Weighted clusters for a Kitaev–Γ-type model on a three-coordinated trigonal net, K = (1, 1, 1), Γ = 0.2

Spins 1/2 with Pauli matrices σ = (X, Y, Z) sit on an infinite three-coordinated trigonal net. Its 3D cell has twelve sites (A1 to A12), and A12(0,1,0) is A12 shifted by (0,1,0) cells. Each cell's 18 bonds form three symmetry classes:
class 1, K₁ = 1: x-bonds A1–A2, A5–A7, A9–A12(0,1,0); y-bonds A3–A4, A6–A8, A10–A11 (making dimers)
class 2, K₂ = 1: z-bonds A1–A8(0,−1,−1), A2–A3, A4–A9, A5–A10, A6–A7(−1,1,0), A11–A12 (making dimers)
class 3, K₃ = 1: x-bonds A3–A10(−1,1,−1), A4–A6, A8–A11(0,2,0); y-bonds A1–A12(−1,0,0), A2–A5, A7–A9(0,0,1) (making dimers)
H = Σ K σᵞᵢσᵞⱼ + Γ Σ (σᵅᵢσᵝⱼ + σᵝᵢσᵅⱼ) counts each bond once, with Γ = 0.2. Here γ is the bond's own axis, and α and β are the other two. Bound the ground-state energy per site, e.

Bounds are rounded outwards (lower ones down, upper ones up), and a tiny safety margin can shift even round values. Gaps and percentages come from the printed numbers.

Let k₁, k₂, k₃ be the means of ⟨σᵞσᵞ⟩ over each class and g₁, g₂, g₃ those of ⟨σᵅσᵝ + σᵝσᵅ⟩ over each class. Then e = 0.5 k₁ + 0.5 k₂ + 0.5 k₃ + 0.1 g₁ + 0.1 g₂ + 0.1 g₃. A symmetry that permutes the bonds' axes permutes X, Y and Z with them, by a rotation that includes time reversal if the permutation is odd. One bond is diagonal in Bell states, with levels −1, −1, 0.6, 1.4. Term by term, e ≥ −(3/2) × 1 = −1.5000.

Any state bounds e from above. These repeat a unit along the given cell vectors, perhaps with commuting or disjoint gates on top, so that interval arithmetic can evaluate them on the infinite lattice.
optimized unit | repeated by | e ≤
twelve unentangled spins | (1,0,0) (0,1,0) (0,0,1) | −0.7 + 10⁻⁶
twelve spins with 18 commuting gates exp(−iθSᶻSᶻ), one a bond, in local axes | (1,0,0) (0,1,0) (0,0,1) | −0.8027
one 12-site cluster | (1,0,0) (0,1,0) (0,0,1) | −0.7880
two 12-site clusters joined by three 4-site and four 3-site gates | (1,0,0) (0,1,0) (0,0,2) | −0.8153

For Anderson's cluster bound, spread one cell's total couplings, 6 for k₁, 6 for k₂, 6 for k₃, 1.2 for g₁, 1.2 for g₂ and 1.2 for g₃, over the matching terms in a cluster, to make an operator W. Averaged over its symmetry copies, ⟨W⟩ = 12e in the ground state, so e ≥ λ/12 for its lowest eigenvalue λ. The weights can be tuned, and other terms added with weights that cancel over equivalent places, since neither changes that average. These are four of 28 clusters tried with tuned weights, each the best trade-off of bound and simplicity in its size range, except III, picked as a weaker contrast:
I, a class-3 bond with its four neighbours: A3, A10(−1,1,−1), A4, A11(−1,1,−1), A2, A5(−1,1,−1)
II, a class-3 bond with its four neighbours and two further sites: A3, A10(−1,1,−1), A4, A11(−1,1,−1), A2, A5(−1,1,−1), A9, A12(−1,1,−1)
III, a class-2 bond with its four neighbours and two further sites: A1, A8(0,−1,−1), A2, A6(0,−1,−1), A12(−1,0,0), A11(0,1,−1), A11(−1,0,0), A12(0,1,−1)
IV, a class-1 bond with its four neighbours and four further sites: A1, A2, A3, A8(0,−1,−1), A5, A12(−1,0,0), A7, A9(−1,−1,0), A10, A11(−1,0,0)

The table has certified lower bounds on e, with the number of free weights in brackets. The gap is from a row's best bound to the best trial state's energy, relative to that energy's magnitude, 0.8153.
cluster | sites | bonds by class | equal weights | tuned weights | added pair terms | gap | seconds
I | 6 | 2+2+1 | −0.9305 | none free | −0.9305 (6) | 14% | <0.1
II | 8 | 2+4+1 | −0.9904 | −0.9188 (2) | −0.9144 (28) | 12% | 0.9
III | 8 | 2+3+2 | −1.0676 | −0.9293 (2) | −0.9057 (28) | 11% | 1
IV | 10 | 3+4+2 | −0.9272 | −0.8989 (4) | not run | 10% | 2
On IV, tuned weights close 25% of the gap from −0.9272.

Number the sites of IV from 1 to 10. Each row's terms share its weight evenly.
for | terms | equal weight | mean in a ground state of that W | tuned weight
k₁ | 1–2 | 2 | −0.321 | 4.2
k₁ | 5–7, 6–8 | 4 | −0.752 | 1.8
k₂ | 1–4, 2–3 | 3 | −0.777 | 4.1
k₂ | 5–9, 6–10 | 3 | −0.415 | 1.9
k₃ | 1–6, 2–5 | 6 | −0.489 | 6
g₁ | 1–2 | 0.4 | −0.300 | 0.8
g₁ | 5–7, 6–8 | 0.8 | −0.095 | 0.4
g₂ | 1–4, 2–3 | 0.6 | −0.066 | 0.9
g₂ | 5–9, 6–10 | 0.6 | −0.401 | 0.3
g₃ | 1–6, 2–5 | 1.2 | −0.409 | 1.2
Equal weights let k₁ be −0.752 on 5–7 but −0.321 on the equivalent 1–2. Tuning gives these two terms the weights 0.90 and 4.2, and both means become −0.541 in a mixture of the tuned W's lowest states. With these rounded weights, interval Cholesky factorization proves W ≥ −10.7906, so e ≥ −0.8993. The table's −0.8989 comes from a separate certificate, with the weights tuned to seven decimals.

The best lower bound is the table's entry for IV with tuned weights, whose certificate isn't printed. So −0.8989 ≤ e ≤ −0.8153, which is 0.1153 to 0.1989 below the unentangled state's −0.7. Diagonalizing 12 sites with periods (1,0,0) (0,1,0) (0,0,1) gives an uncertified −0.8448.
uncertified mean | optimum of cluster IV | best trial state | difference × coefficient in e
k₁ | −0.5406 | −0.4877 | 0.0265
k₂ | −0.6059 | −0.4680 | 0.0690
k₃ | −0.4948 | −0.4510 | 0.0219
g₁ | −0.2559 | −0.3518 | −0.0096
g₂ | −0.1628 | −0.3725 | −0.0210
g₃ | −0.3633 | −0.3955 | −0.0032
The last column adds up to 0.0836, which is cluster IV's gap.

Retuning cluster II, without added terms, at other values of Γ gives these bounds, beside some of its uncertified means:
Γ | e ≥ | g₁ | g₂ | g₃
−0.4 | −1.0183 | 0.38 | 0.39 | 0.42
−0.2 | −0.9188 | 0.21 | 0.20 | 0.36
0 | −0.8661 | 0.00 | −0.01 | 0.00
0.4 | −1.0183 | −0.38 | −0.39 | −0.42
0.6 | −1.1520 | −0.51 | −0.53 | −0.44
1 | −1.5001 | −0.67 | −0.67 | −0.67
Used as a trial state at another Γ, the original ground state has energy e + (0.5 g₁ + 0.5 g₂ + 0.5 g₃)(Γ − 0.2), which can't be below that row's bound. Since e ≤ −0.8153, Γ = 0.6 gives 0.5 g₁ + 0.5 g₂ + 0.5 g₃ ≥ (−1.1520 + 0.8153)/0.4 ≥ −0.842 and Γ = 0 gives 0.5 g₁ + 0.5 g₂ + 0.5 g₃ ≤ (−0.8661 + 0.8153)/(−0.2) ≤ 0.254.